Weighted Anderson clusters for a spin-1 Heisenberg strip with two sites, one pentagon and one hexagon per cell

Each cell n ∈ ℤ has spins aₙ and bₙ of length 1 (ħ = 1), and

H = Σₙ [aₙ·aₙ₊₁ + aₙ·bₙ₊₁ + bₙ·aₙ₊₂].

Bound the ground-state energy per cell, e, by sharing each coupling among its copies in a finite cluster, equally and then optimally.

Gaps come from the printed, rounded bounds.

If the translates of K add up to H, then e is at least K's lowest level. All bounds are verified and rounded outwards. On the consecutive sites a₁, b₁, a₂, b₂, a₃ (written a₁…a₃), equal shares give

K = (1/2) (a₁·a₂ + a₂·a₃) + a₁·b₂ + b₁·a₃.

The lowest sectors of K begin at −3.972 for total spin 0 (6 multiplets), −4.6131 for 1 (15), −3.366 for 2 (15) and −1.777 for 3 (10). So e ≥ −4.614.

On a₁…b₃, equal shares give

K = (1/2) (a₁·a₂ + a₂·a₃ + a₁·b₂ + a₂·b₃) + b₁·a₃.

The lowest sectors of K begin at −4.5364 for total spin 0 (15 multiplets), −4.297 for 1 (36), −3.730 for 2 (40) and −2.797 for 3 (29). So e ≥ −4.537.

The lowest multiplet has ⟨a₁·a₂⟩ = −1.09 and ⟨a₂·a₃⟩ = −0.82; ⟨a₁·b₂⟩ = −1.76 and ⟨a₂·b₃⟩ = −1.66. To first order, moving part of a positive coupling to a copy with a higher mean raises the level. Optimizing and rounding gives

K = (1/3) a₁·a₂ + (2/3) a₂·a₃ + a₂·b₃ + b₁·a₃.

The lowest sectors of K begin at −4.4654 for total spin 0, −4.4654 for 1, −4.4654 for 2 and −3.794 for 3. So e ≥ −4.466. These shares leave b₂ out altogether.

Matrix-product states of bond dimension χ give e ≤ −2.734 (χ = 2), −2.970 (χ = 4), −3.154 (χ = 8), −3.186 (χ = 16), −3.212 (χ = 32) and −3.231 (χ = 48). For 6 of the 10 clusters tried, picked by their results, the table has the lower bound with equal shares, that level's total spin, and the bound with optimized shares. A gap is the distance to −3.231 as a fraction of |e| ≈ 3.231.

cluster | spins | states | equal shares | total spin | gap | optimized | gap | time
a₁…a₃ | 5 | 243 | −4.614 | 1 | 43% | −4.614 | 43% | 0.01 s
a₁…b₃ | 6 | 729 | −4.537 | 0 | 40% | −4.466 | 38% | 0.06 s
a₁…a₄ | 7 | 2187 | −3.927 | 1 | 22% | −3.795 | 17% | 0.08 s
a₁…b₄ | 8 | 6561 | −3.724 | 1 | 15% | −3.633 | 12% | 0.2 s
a₁…a₅ | 9 | 19683 | −3.726 | 1 | 15% | −3.563 | 10% | 0.9 s
b₁…b₅ | 9 | 19683 | −3.587 | 1 | 11% | −3.583 | 11% | 0.7 s

So −3.563 ≤ e ≤ −3.231. The lower bound comes from the row a₁…a₅, by a separate certificate that is not printed. On a₁…a₄ optimizing gains 0.132. With the rest kept equal, reweighting aₙ·aₙ₊₁ alone recovers 9% of the unrounded gain; aₙ·bₙ₊₁ alone, 45%; bₙ·aₙ₊₂ alone, 45% (separate gains need not add up).

On a₁…a₅, the rounded shares below, listed from left to right, prove e ≥ −3.567. This cluster's −3.563 in the table above uses the shares before rounding. At the optimum, some state of the lowest level gives all copies of a term one mean. The means are uncertified.

term | copies' means at equal shares | new shares | common mean at the optimum | trial state
aₙ·aₙ₊₁ | −1.36, −0.38, −0.38, −1.36 | 0.12, 0.38, 0.38, 0.12 | −0.809 | −0.692
aₙ·bₙ₊₁ | −1.39, −1.44, −1.46 | 0.23, 0.27, 0.5 | −1.377 | −1.270
bₙ·aₙ₊₂ | −1.46, −1.44, −1.39 | 0.5, 0.27, 0.23 | −1.377 | −1.270

Periodic rings have the uncertified energies per cell −2.3464 for 4 cells (above [−3.563, −3.231]) and −3.2262 for 5 (above).

With coupling J on bₙ·aₙ₊₂, the cluster a₁…b₃ has these rounded best shares. The upper bounds use χ ≤ 16.

J | equal-share bound | shares of aₙ·aₙ₊₁ | aₙ·bₙ₊₁ | e ≥ | e ≤
0.25 | −3.196 | 0.5, 0.5 | 0, 1 | −3.135 | −2.555
0.5 | −3.624 | 0.4, 0.6 | 0, 1 | −3.561 | −2.647
1.5 | −5.487 | 0.25, 0.75 | 0, 1 | −5.402 | −3.879
2 | −6.456 | 0.25, 0.75 | 0, 1 | −6.351 | −4.648